A moment bootstrap for the site-dependent Hubbard model on the chain at n = 2/3

Spin-½ electrons move on an infinite one-dimensional lattice with sites A and B in each cell. Each cell's bonds, with the far end's cell offset in brackets, are A–B, B–A(1). Each site has two bonds.

  H = −Σ_bonds t T_ij + Σ_sites U d_i,

with T_ij = Σ_σ (c†_iσ c_jσ + h.c.), n_i = n_i↑ + n_i↓ and d_i = n_i↑ n_i↓. Here t = 1; U = −2 on A; U = 8 on B. There are n = 2/3 electrons per site, or 4/3 per cell, and e is the ground-state energy per site. Which families of operators raise the lower bound on e most?

Bounds on e are rounded outwards (lower ones down, upper ones up). Gaps and percentages come from the rounded bounds.

For any operators O_a, the matrix ⟨O_a† O_b⟩ is positive semidefinite. The expectation values (moments) of a ground state averaged over the symmetries of H obey this. So the least energy of all symmetric moments that do, and that have the given density, is a lower bound, which a sum of squares certifies. Sites are named by position, so B1 is site B of cell 1. The equations of motion
  [c↑(A1), H] = −[c↑(B0) + c↑(B1)] − 2 n↓(A1) c↑(A1),
  [c↑(B0), H] = −[c↑(A0) + c↑(A1)] + 8 n↓(B0) c↑(B0)
suggest which O to try.

Positive density matrices on single bonds, kept throughout, give e ≥ −1.41146. At that optimum the amplitudes g = ⟨c†_i↑ c_j↑⟩ around site A have Σg² = 2 × 0.2657² ≈ 0.141, within Pauli's limit ⟨n↑⟩(1 − ⟨n↑⟩) = 0.528 × 0.472 ≈ 0.249. Operators are taken from windows: those of radius 0 to 6, counted in bonds, around the sites A0 B0 hold 2, 4, 6, 8, 10, 12 and 14 sites. Taking as O every c_i and c†_i in the largest window gives −1.34727. That optimum has Σg² = 2 × 0.251² ≈ 0.126. The site is empty, spin up, spin down or doubly occupied with probabilities 0.401, 0.1215, 0.1215 and 0.356, for which Cauchy–Schwarz allows 0.1215(√0.401 + √0.356)² ≈ 0.184. Adding b_iσ = (2n_i,−σ − 1)c_iσ gives −1.28991. With windows of radius 0, 1, 2, 3, 5 and 6 this bound is −1.41146, −1.32753, −1.30542, −1.29478, −1.29015 and −1.28991.

Upper bounds come from trial states. Uncorrelated sites, filled at random so as to minimize just the on-site terms, have energy −2/3. A BCS state (on-site pair amplitudes up to 0.33) gives e ≤ −1.14319. Matrix-product states of bond dimension 16, 40 and 100 give e ≤ −1.19677, −1.19846 and −1.19867. A gap is the distance from a lower bound to −1.19867, relative to the energy −2/3 + 1.19867 ≈ 0.53200 gained over the uncorrelated sites.

Each round now tries every remaining family and keeps the best. One-site operators fill the window of radius 5, and the others that of radius 4, which has 9 bonds. Here a pair i, j is a bond; a triple i, j, k is any three connected sites; l is two bonds from i; ñ_i = n_i − 1; S is the spin. Adjoints and all spin components are included. The 3-site ρ is the density matrix of the sites A0 B0 A1 and B0 A1 B1. A ground state also has ⟨[H, O]⟩ = 0, which is tried for number-conserving O of low degree whose equation needs no new moments. Each entry is the rise of the rounded lower bound, in percent of the distance 0.09124 from −1.28991 to the upper bound, and 0 stands for anything under 0.05.
family | new moments at first | round 1 | round 2 | round 3 | round 4 | round 5 | round 6
{n_i, n_i², S_i, c†_i c_j} | 165 | 22.8 | 0.2 | 0.9 | 1.3 | 0.3 | 0.1
{c_i c_i, c_i c_j} | 57 | 0 | 0 | 0 | 0.3 | 0 | 0
ñ_i c_j | 122 | 36.9 | 7.1 | 3.9 | 5.7 | kept | kept
S_i c_j | 156 | 53.7 | kept | kept | kept | kept | kept
c†_i c_j c_j | 122 | 36.3 | 9.7 | 4.8 | kept | kept | kept
S_i S_j | 34 | 0 | 0 | 0 | 0 | 0 | 0
ñ_i ñ_j | 14 | 0 | 0 | 0 | 0 | 0 | 0
{c†_i b_j, b†_i b_j} | 310 | 0 | 0 | 0 | 0 | 0 | 0
ñ_i ñ_j c_k | 252 | 0 | 0 | 0 | 0.6 | 2.3 | 2.6
c_i c_l | 24 | 0 | 0 | 0 | 0 | 0 | 0
S_i c_l | 144 | 8.4 | 11.7 | kept | kept | kept | kept
3-site ρ | 94 | 39.7 | 10.1 | 3.5 | 3.8 | 3.2 | kept
⟨[H, O]⟩ = 0 | 0 | 1.2 | 0.5 | 0.2 | 0.5 | 0.8 | 0.5
Most of what ñ_i c_j offered in round 1 is also supplied by S_i c_j. Most of what 3-site ρ offered in round 1 is also supplied by S_i c_j.

In the ladder each row adds to those above it. The last columns are some uncertified means at one optimum. Sums and limits use their unrounded values.
added | moments | largest matrix | seconds for this solve alone | lower bound | gap | d_i on A | d_i on B | T_ij | S_i·S_j | Σg² | its Cauchy–Schwarz limit
bonds only | 14 | 4 | <0.1 | −1.41146 | 40% | 0.402 | 0.013 | 1.063 | −0.188 | 0.141 | 0.188
c_i | 32 | 14 | <0.1 | −1.34727 | 28% | 0.356 | 0.003 | 1.003 | −0.126 | 0.126 | 0.184
b_i | 74 | 28 | <0.1 | −1.28991 | 17% | 0.358 | 0.001 | 0.934 | −0.084 | 0.109 | 0.184
S_i c_j | 230 | 46 | 0.1 | −1.24092 | 7.9% | 0.369 | 0.005 | 0.892 | −0.080 | 0.099 | 0.191
S_i c_l | 471 | 62 | 0.3 | −1.23028 | 5.9% | 0.366 | 0.006 | 0.886 | −0.083 | 0.098 | 0.195
c†_i c_j c_j | 699 | 80 | 0.6 | −1.22587 | 5.1% | 0.359 | 0.006 | 0.889 | −0.083 | 0.099 | 0.202
ñ_i c_j | 983 | 98 | 1 | −1.22071 | 4.1% | 0.352 | 0.006 | 0.892 | −0.084 | 0.099 | 0.208
3-site ρ | 1025 | 98 | 1 | −1.21778 | 3.6% | 0.351 | 0.006 | 0.891 | −0.084 | 0.099 | 0.209
ñ_i ñ_j c_k | 1526 | 122 | 3 | −1.21538 | 3.1% | 0.347 | 0.006 | 0.893 | −0.085 | 0.100 | 0.212
A spin with two neighbours has Σ_j S_i·S_j ≥ −1. In the row 'bonds only', site A holds a spin with probability 0.251, which allows −0.251, yet the sum is −0.377. The later rows respect this to 0.01 at that site.

From the bound −1.21538 after round 6, leaving out c_i costs 0.01389; b_i costs 0.00735; c†_i c_j c_j costs 0.00510; S_i c_j costs 0.00436; 3-site ρ costs 0.00322; ñ_i c_j costs 0.00296; ñ_i ñ_j c_k costs 0.00240; S_i c_l costs 0.00158.

The gap 0.01671 of the best bound splits among the terms of H by the difference of their uncertified means:
term | coefficient per site | mean in the bound | in the best trial state | part of the gap
d_i on A | −1 | 0.3472 | 0.3480 | −0.0008
d_i on B | 4 | 0.0062 | 0.0065 | 0.0012
T_ij | −1 | 0.8930 | 0.8767 | 0.0163

Result: −1.21538 ≤ e ≤ −1.19867, a gap of 3.1%. The best mean-field energy found, −1.14319, is too high by 0.05548 to 0.07219.